Ising model on the edge-decorated honeycomb lattice, with J₁, J₂, J₄ and J₅

The infinite edge-decorated honeycomb lattice has sites (2,0), (0,2) of type A and (3,0), (1,1), (0,3) of type B, repeated with periods (2,2) and (−2,4), with metric R² = x² + xy + y². Each site has a spin σ = ±1, and H = Σ J σᵢσⱼ, counting each pair once, with couplings labelled by symmetry class.

class | R² | example | pairs per site
1 | 1 | (2,0) to (1,1), A–B | 6/5
2 | 3 | (3,0) to (1,1), B–B | 6/5
4 | 7 | (0,2) to (3,0), A–B | 12/5
5 | 9 | (3,0) to (0,3), B–B | 6/5

Bound the ground-state energy per site, E₀, for (J₁, J₂, J₄, J₅) = (−6, 2, 2, 1), (3, 1, −1, −1), (−10, 1, 3, −2) and (−6, −5, 5, 3).

With spatial averages C = ⟨σᵢσⱼ⟩, the energy per site is E = (6/5)J₁C₁ + (6/5)J₂C₂ + (12/5)J₄C₄ + (6/5)J₅C₅. An inequality that holds in every state of a small cluster can be averaged over all the cluster's symmetry images. That makes it a linear constraint on these moments in any configuration, periodic or not. Below, a, b, c, … are the values on a cluster's sites, in order, and brackets give the classes of their pairs. Each step adds a constraint that the last optimum violates, and minimizes E again. The steps were picked from a wider search, with the final certificate known.

For (−6, 2, 2, 1), E = −(36/5)C₁ + (12/5)C₂ + (24/5)C₄ + (6/5)C₅. Term by term, E ≥ −78/5 at the moments (C₁, C₂, C₄, C₅) = (1, −1, −1, −1).
On the triangle a (2,0), b (3,0), c (1,1) [ab, ac in class 1; bc in 2], ⟨(b+c−a)²⟩ = 3 − 4C₁ + 2C₂ ≥ 1, as the sum is odd, so L₁ = 1 − 2C₁ + C₂ ≥ 0. It was −2 at the last optimum; now linear programming gives E ≥ −54/5 at (1, 1, −1, −1).
On the triangle a (3,0), b (1,1), c (0,2) [bc in 1; ab in 2; ac in 4], (a−b+c)² ≥ 1 gives L₂ = 1 − C₁ − C₂ + C₄ ≥ 0. It was −2; now E ≥ −46/5 at (1/3, −1/3, −1, −1).
On (2,−1), (3,0), (0,2) [ab in 2; ac, bc in 4], (a+b+c)² ≥ 1 gives L₃ = 1 + C₂ + 2C₄ ≥ 0. It was −4/3; now E ≥ −36/5 at (1/2, 0, −1/2, −1).
On (1,−2), (−2,1), (1,1) [all pairs in class 5], (a+b+c)² ≥ 1 gives L₄ = 1 + 3C₅ ≥ 0. It was −2; now E ≥ −32/5 at (1/2, 0, −1/2, −1/3).
The certificate is E + 32/5 = (27/10)L₁ + (9/5)L₂ + (3/2)L₃ + (2/5)L₄, in which no term is negative. From above, a search of periodic cells suggests σ = −1 only where 4x − y ≡ 0, 3, 4, 8, 9, 12 mod 24 (20-site cell). Per cell 6 of 24, 12 of 24, 36 of 48 and 16 of 24 pairs are antiparallel, which matches the optimum, so E₀ = −32/5.
Relative to the ordering energy (a uniformly random configuration’s energy minus this one’s), 32/5, the gap went 144%, 69%, 44%, 13%, 0, and dropping one constraint reopens it to 56% (L₁), 56% (L₂), 31% (L₃) or 13% (L₄). For general couplings the multipliers are (6J₂ − 9J₁ − 6J₄)/20 on L₁, (6J₄ − 3J₁ − 6J₂)/10 on L₂, (3J₁ + 6J₂ + 18J₄)/20 on L₃ and 2J₅/5 on L₄. Varying J₄ alone, the proof holds for 1/3 ≤ J₄ ≤ 11. Below 1/3 the structure is beaten by σ = +1 only where x − y ≡ 2, 3, 4 mod 12 (10-site cell), with moments (2/3, 1/3, 0, −1/3). Above 11 it is beaten by σ = +1 only where x − y ≡ 0, 1, 2, 7, 8 mod 9 (15-site cell), with moments (1/3, 1/9, −5/9, −1/3).

For (3, 1, −1, −1), E = (18/5)C₁ + (6/5)C₂ − (12/5)C₄ − (6/5)C₅. With L₁ to L₄, E ≥ −42/5 at (−1, −1, 1, 1).
On the sites of L₃, (a+b−c)² ≥ 1 gives L₅ = 1 + C₂ − 2C₄ ≥ 0. It was −2; now E ≥ −6 at (−1, −1, 0, 1).
On (2,0), (3,0), (0,3) [ab in 1; ac in 4; bc in 5], (a+b−c)² ≥ 1 gives L₆ = 1 + C₁ − C₄ − C₅ ≥ 0. It was −1; now E ≥ −24/5 at (−1, −1, 0, 0).
On the sites of L₁, (a+b+c)² ≥ 1 gives L₇ = 1 + 2C₁ + C₂ ≥ 0. It was −2; now E ≥ −16/5 at (−2/3, 1/3, 2/3, −1/3).
On the sites of L₂, (b+c−a)² ≥ 1 gives L₈ = 1 + C₁ − C₂ − C₄ ≥ 0. It was −2/3; now E ≥ −3 at (−1/2, 0, 1/2, 0).
The certificate is E + 3 = (9/20)L₅ + (6/5)L₆ + (21/20)L₇ + (3/10)L₈. Take σ = +1 only at (0,−2), (2,−1), (3,0), (−2,1), (7,1), (0,2), (1,4), (1,7), with periods (4,4), (−4,8) (20-site cell). Per cell 18 of 24, 12 of 24, 12 of 48 and 12 of 24 pairs are antiparallel, which matches the optimum, so E₀ = −3.
Relative to the ordering energy, 3, the gap went 180%, 100%, 60%, 6.7%, 0, and dropping one constraint reopens it to 20% (L₅), 40% (L₆), 60% (L₇) or 6.7% (L₈). The simpler choice of σ = +1 only at (3,0), (1,1), (4,1), (0,3), (3,3), (1,4), with periods (6,0), (0,6) (15-site cell) has moments (−1/3, −1/3, −1/3, 1), so the certificate's nonzero terms are L₅ = 4/3 and L₈ = 4/3, and it lies (9/20)·(4/3) + (3/10)·(4/3) = 1 above the lower bound.

For (−10, 1, 3, −2), E = −12C₁ + (6/5)C₂ + (36/5)C₄ − (12/5)C₅. With L₁ to L₈, E ≥ −12 at (1/2, 0, −1/2, 1).
On the sites of L₆, (a−b+c)² ≥ 1 gives L₉ = 1 − C₁ + C₄ − C₅ ≥ 0. It was −1; now E ≥ −48/5 at (1/2, 0, −1/2, 0).
The certificate is E + 48/5 = (33/10)L₁ + 3L₂ + (9/10)L₃ + (12/5)L₉. Take σ = −1 only at (0,−2), (1,−2), (1,1), (4,1), (−1,2), (0,2), (0,3), (3,3), with periods (4,4), (−4,8) (20-site cell). Per cell 6 of 24, 12 of 24, 36 of 48 and 12 of 24 pairs are antiparallel, which matches the optimum, so E₀ = −48/5.
Relative to the ordering energy, 48/5, the gap went 25%, 0, and dropping one constraint reopens it to 46% (L₁), 29% (L₂), 13% (L₃) or 25% (L₉). As C₄ = −1/2 − (1/8)L₁ + (1/4)L₂ + (3/8)L₃, any configuration within ε of E₀ has −1/2 − (5/132)ε ≤ C₄ ≤ −1/2 + (5/12)ε.

For (−6, −5, 5, 3), E = −(36/5)C₁ − 6C₂ + 12C₄ + (18/5)C₅. With L₁ to L₉, E ≥ −12 at (−1, 1, −1, −1/3).
On (3,0), (1,1), (0,3) [ab, bc in 2; ac in 5], (a−b+c)² ≥ 1 gives L₁₀ = 1 − 2C₂ + C₅ ≥ 0. It was −4/3; now E ≥ −56/5 at (0, 1/3, −2/3, −1/3).
On a (2,0), b (3,0), c (1,1), d (4,1), e (0,3), f (3,3), g (1,4) [ab, ac in 1; bc, bd, ce, df, eg, fg in 2; ad, ae in 4; be, bf, cd, cg, dg, ef in 5; bg, cf, de in a further class 6″, with R² = 12; af, ag in a further class 7, with R² = 13], ⟨(2a+b−c+d+2e+f−g)²⟩ = 13 − 8C₂ + 12C₄ + 8C₅ ≥ 1, so L₁₁ = 3 − 2C₂ + 3C₄ + 2C₅ ≥ 0. It was −1/3; now E ≥ −388/35 at (1/7, 5/21, −13/21, −1/3).
On a (2,0), b (3,0), c (1,1), d (4,1), e (0,3), f (1,4), add these lines, whose means follow the arrows:
  −(bc + bd + ce + ef) → −4C₂
  2(ad + ae) → 4C₄
  be + cd + cf + df → 4C₅
  de − bf → 0, in class 6″
Over 2⁶ states the least sum is −4, so L₁₂ = 1 − C₂ + C₄ + C₅ ≥ 0. It was −4/21; now E ≥ −164/15 at (1/3, 1/9, −5/9, −1/3).
The certificate is E + 164/15 = (36/5)L₂ + 2L₃ + (14/15)L₄ + (4/5)L₁₂. Take σ = +1 only where x − y ≡ 0, 1, 2, 7, 8 mod 9 (15-site cell). Per cell 6 of 18, 8 of 18, 28 of 36 and 12 of 18 pairs are antiparallel, which matches the optimum, so E₀ = −164/15.
Relative to the ordering energy, 164/15, the gap went 9.8%, 2.4%, 1.4%, 0, and dropping one constraint reopens it to 23% (L₂), 24% (L₃), 4.3% (L₄) or 1.4% (L₁₂). For general couplings the multipliers are −6J₁/5 on L₂, (2J₂ + 4J₄)/5 on L₃, (4J₂ + 6J₅ − 6J₁ − 4J₄)/15 on L₄ and (6J₁ − 4J₂ + 4J₄)/5 on L₁₂. Varying J₂ alone, the proof holds for −17/2 ≤ J₂ ≤ −4. Below −17/2 the structure is beaten by σ = +1 on type A and σ = −1 on type B, with moments (−1, 1, −1, 1). Above −4 it is beaten by σ = −1 only where 4x − y ≡ 0, 3, 4, 8, 9, 12 mod 24 (20-site cell), with moments (1/2, 0, −1/2, −1/3).

The searches whose results were kept took 0.05 s, with candidate clusters and inequalities already listed.